Weighted Anderson clusters for the spin-(½, 2, ½) Heisenberg isosceles triangular tube

Each cell n ∈ ℤ has spins aₙ, bₙ and cₙ of lengths ½, 2 and ½ (ħ = 1), and

H = Σₙ [aₙ·aₙ₊₁ + bₙ·bₙ₊₁ + cₙ·cₙ₊₁ + 0.5 (aₙ·bₙ + bₙ·cₙ) + 2 aₙ·cₙ].

Bound the ground-state energy per cell, e, by sharing each coupling among its copies in a finite cluster, equally and then optimally.

Gaps come from the printed, rounded bounds.

If the translates of K add up to H, then e is at least K's lowest level. All bounds are verified and rounded outwards. On the consecutive sites a₁, b₁, c₁, a₂, b₂, c₂ (written a₁…c₂), equal shares give

K = a₁·a₂ + b₁·b₂ + c₁·c₂ + (1/4) (a₁·b₁ + a₂·b₂ + b₁·c₁ + b₂·c₂) + a₁·c₁ + a₂·c₂.

The lowest sectors of K begin at −8.104 for total spin 0 (6 multiplets), −7.149 for 1 (14), −5.945 for 2 (16) and −3.984 for 3 (15). So e ≥ −8.104.

On b₁…b₃, equal shares give

K = a₂·a₃ + (1/2) (b₁·b₂ + b₂·b₃) + c₁·c₂ + (1/4) (a₂·b₂ + a₃·b₃ + b₁·c₁ + b₂·c₂) + 2 a₂·c₂.

The lowest sectors of K begin at −6.196 for total spin 0 (16 multiplets), −7.261 for 1 (45), −7.143 for 2 (62) and −6.301 for 3 (61). So e ≥ −7.261.

The lowest multiplet has ⟨a₂·b₂⟩ = 0.02 and ⟨a₃·b₃⟩ = −1.39; ⟨b₁·c₁⟩ = −1.39 and ⟨b₂·c₂⟩ = 0.02. To first order, moving part of a positive coupling to a copy with a higher mean raises the level. Optimizing and rounding gives

K = a₂·a₃ + 0.5 b₁·b₂ + 0.5 b₂·b₃ + c₁·c₂ + 0.5 a₂·b₂ + 0.5 b₂·c₂ + 2 a₂·c₂.

The lowest sectors of K begin at −5.581 for total spin 0, −6.581 for 1, −7.121 for 2 and −6.693 for 3. So e ≥ −7.121. This cluster's −7.120 in the table below uses the shares before rounding.

Matrix-product states of bond dimension χ give e ≤ −5.848 (χ = 2), −6.252 (χ = 4), −6.435 (χ = 8), −6.489 (χ = 16), −6.519 (χ = 32) and −6.524 (χ = 48). For 7 of the 13 clusters tried, picked by their results, the table has the lower bound with equal shares, that level's total spin, and the bound with optimized shares. A gap is the distance to −6.524 as a fraction of |e| ≈ 6.524.

cluster | spins | states | equal shares | total spin | gap | optimized | gap | time
a₁…c₂ | 6 | 400 | −8.104 | 0 | 24% | −8.104 | 24% | 0.02 s
b₁…b₃ | 7 | 2000 | −7.261 | 1 | 11% | −7.120 | 9.1% | 0.05 s
c₁…a₄ | 8 | 1600 | −7.797 | 1 | 20% | −7.797 | 20% | 0.07 s
a₁…b₃ | 8 | 4000 | −7.101 | 3/2 | 8.8% | −6.926 | 6.2% | 0.1 s
b₁…c₃ | 8 | 4000 | −7.101 | 3/2 | 8.8% | −6.926 | 6.2% | 0.1 s
b₁…a₄ | 9 | 8000 | −6.979 | 2 | 7.0% | −6.827 | 4.6% | 0.3 s
a₁…a₄ | 10 | 16000 | −6.860 | 3/2 | 5.2% | −6.810 | 4.4% | 0.8 s

So −6.810 ≤ e ≤ −6.524. The lower bound comes from the row a₁…a₄, whose shares are listed below. On a₁…b₃ optimizing gains 0.175. With the rest kept equal, reweighting aₙ·aₙ₊₁ and bₙ·bₙ₊₁ alone recovers 21% of the unrounded gain; aₙ·bₙ and bₙ·cₙ alone, 91%; aₙ·cₙ alone, under 0.1% (separate gains need not add up).

On a₁…a₄, the rounded shares below, listed from left to right, prove e ≥ −6.810. At the optimum, some state of the lowest level gives all copies of a term one mean. The means are uncertified.

term | copies' means at equal shares | new shares | common mean at the optimum | trial state
aₙ·aₙ₊₁ | −0.40, −0.26, −0.44 | 0.23, 0.48, 0.29 | −0.307 | −0.258
bₙ·bₙ₊₁ | −4.99, −4.98 | 0.5, 0.5 | −4.982 | −4.742
cₙ·cₙ₊₁ | −0.36, −0.30 | 0.47, 0.53 | −0.315 | −0.258
aₙ·bₙ | −0.10, −0.06, 0.08 | 0.01, 0.35, 0.14 | −0.168 | −0.133
bₙ·cₙ | −0.33, −0.30, −0.68 | 0.01, 0.38, 0.11 | −0.222 | −0.133
aₙ·cₙ | −0.52, −0.47, −0.43 | 0.08, 1.32, 0.6 | −0.505 | −0.567

With coupling J on aₙ·cₙ, the cluster b₁…b₃ has these rounded best shares. The upper bounds use χ ≤ 16.

J | equal-share bound | shares of bₙ·bₙ₊₁ | aₙ·bₙ | bₙ·cₙ | e ≥ | e ≤
0.5 | −6.938 | 0.5, 0.5 | 0.4, 0.1 | 0.1, 0.4 | −6.918 | −6.311
1 | −6.932 | 0.5, 0.5 | 0.4, 0.1 | 0.1, 0.4 | −6.913 | −6.234
3 | −7.990 | 0.5, 0.5 | 0.5, 0 | 0, 0.5 | −7.616 | −7.142
4 | −8.727 | 0.5, 0.5 | 0.5, 0 | 0, 0.5 | −8.250 | −7.849